Coupled CH₃ and CD₃ tops in 1-iodo-2-methylpropene

In 1-iodo-2-methylpropene (SMILES CC(C)=CI), top 1 is a CH₃ on C and top 2 a CD₃ on C, with top 1 nearer to the I atom. Let φᵢ be top i's angle from the potential's minimum, right-handed about the bond that points out to it. With pᵢ = −i∂/∂φᵢ, yᵢ = 1 − cos 3φᵢ and sᵢ = sin 3φᵢ, the model on the torus is, in cm⁻¹,

H = 5.31p₁² + 2.87p₂² − 0.04p₁p₂ + 102y₁ + 403y₂ + 50y₁y₂ − 48s₁s₂.

The potential was fitted to MP2/def2-TZVP energies of relaxed structures (rms error 10 cm⁻¹), and the kinetic terms come from the moments of inertia; the rounded numbers define H. Each pᵢ is conserved modulo 3. Let E(σ₁,σ₂) be the lowest level with pᵢ ≡ σᵢ, and bound E(0,0), E(1,0), E(0,1), E(1,1) and E(1,−1) well enough to order them. All claims are about this model, not about experiment.

Bounds, including derived ones and the separated tops' levels, are rounded outwards (lower ones down, upper ones up), unless marked ≈. The percentage comes from the printed numbers.

First separate the tops, using −0.04p₁p₂ ≥ −0.02(p₁² + p₂²), 50y₁y₂ ≥ 0 and −48s₁s₂ ≥ −24(s₁² + s₂²). Then H ≥ h₁ + h₂, with h₁ = 5.29p₁² + 102y₁ − 24s₁² and h₂ = 2.85p₂² + 403y₂ − 24s₂². Plane waves with a bounded tail give their two lowest levels from below: h₁ has 37.712 and 115.585 for σ = 0, and 37.902 and 112.57 for σ = ±1; h₂ has 66.438 and 197.03 for σ = 0, and 66.438 and 197.03 for σ = ±1. The sum of the two tops' lowest levels bounds a sector's lowest level. The smaller sum with one top excited, β, bounds its next level.

sector | separable bound | β
(0,0) | 104.15 | 182.023
(1,0) | 104.34 | 179.008
(0,1) | 104.15 | 182.023
(1,1) | 104.34 | 179.008
(1,−1) | 104.34 | 179.008

Against the upper bound E(0,0) ≤ 117.154369 found below, this is 13.0 too low (11% of E(0,0), in 300 ms), whereas the product state closest to the last Ritz vector below gives E(0,0) ≤ 117.63, 0.48 higher. Switching on one coupling at a time (uncertified), −0.04p₁p₂ moves the level by −0.00033 and leaves a slack of 0.32; 50y₁y₂ moves the level by 1.1 and leaves a slack of 1.1; −48s₁s₂ moves the level by −0.52 and leaves a slack of 12.

In waves with pᵢ = σᵢ + 3kᵢ, the diagonal is the kinetic energy plus 555, and the elements for a step in (p₁, p₂) are −76 for ±(3, 0), −226.5 for ±(0, 3), 24.5 for ±(3, 3) and 0.5 for ±(3, −3). Keep |kᵢ| ≤ M. The Ritz vector's mean and variance, evaluated exactly, go into Temple's inequality with β. In the table it first beats the separable bound at M = 3, where it is 118.49 − 846.48/(182.023 − 118.49) ≈ 105.2 for E(0,0). Differences between sectors are taken before the levels' bounds are rounded.

M | E(0,0) | E(1,0) − E(0,0) | E(0,1) − E(0,0) | E(1,1) − E(1,−1) | time
1 | no bound | no bound | no bound | no bound | 7 ms
2 | [36, 129] | [−99, 93] | [−98, 94] | [−107, 107] | 20 ms
3 | [105, 119] | [−14, 14] | [−16, 14] | [−17, 17] | 30 ms
4 | [116.0, 117.3] | [−1.2, 1.4] | [−1.7, 1.3] | [−1.8, 1.8] | 50 ms
5 | [117.095, 117.158] | [0.07, 0.20] | [−0.10, 0.07] | [−0.11, 0.11] | 70 ms
6 | [117.1526, 117.1545] | [0.1347, 0.1385] | [−0.0033, 0.0019] | [−0.0035, 0.0035] | 100 ms
7 | [117.154338, 117.154370] | [0.13662, 0.13669] | [−6.6×10⁻⁵, 3.3×10⁻⁵] | [−7×10⁻⁵, 7×10⁻⁵] | 200 ms
8 | [117.154368, 117.154369] | [0.13665, 0.13666] | [−6×10⁻⁷, 7×10⁻⁷] | [−9×10⁻⁷, 9×10⁻⁷] | 200 ms
9 | [117.154368, 117.154369] | [0.13665, 0.13666] | [2.356×10⁻⁷, 2.456×10⁻⁷] | [−8×10⁻⁹, 8×10⁻⁹] | 300 ms
10 | [117.154368, 117.154369] | [0.13665, 0.13666] | [2.4278×10⁻⁷, 2.4285×10⁻⁷] | [−2.67×10⁻¹⁰, −1.79×10⁻¹⁰] | 400 ms
11 | [117.154368, 117.154369] | [0.13665, 0.13666] | [2.4283×10⁻⁷, 2.4284×10⁻⁷] | [−2.2318×10⁻¹⁰, −2.2281×10⁻¹⁰] | 400 ms
12 | [117.154368, 117.154369] | [0.13665, 0.13666] | [2.4283×10⁻⁷, 2.4284×10⁻⁷] | [−2.2300×10⁻¹⁰, −2.2299×10⁻¹⁰] | 600 ms

The sign of E(1,0) − E(0,0) is fixed at M = 5, the sign of E(0,1) − E(0,0) is fixed at M = 9 and the sign of E(1,1) − E(1,−1) is fixed at M = 10. The last row's bounds also put E(1,0) − E(0,1) in [0.13665, 0.13666] and E(1,1) − E(1,0) in [2.4350×10⁻⁷, 2.4351×10⁻⁷], so the order in 1-iodo-2-methylpropene is E(0,0) < E(0,1) < E(1,0) < E(1,1) < E(1,−1). The splitting E(1,0) − E(0,0) is 4.0966 to 4.0970 GHz. For independent tops the splittings would add; here the mean of E(1,±1) departs from that by an amount in [7.82×10⁻¹⁰, 7.83×10⁻¹⁰]. Alone, and uncertified, −0.04p₁p₂ would make E(1,1) − E(1,−1) equal to −9.2×10⁻¹¹, and −48s₁s₂ to 1.2×10⁻¹¹.

Gaps and ratios use the printed bounds unless stated. Intermediate decimals and uncertified values are each rounded from full precision. The conclusions use the row M = 12.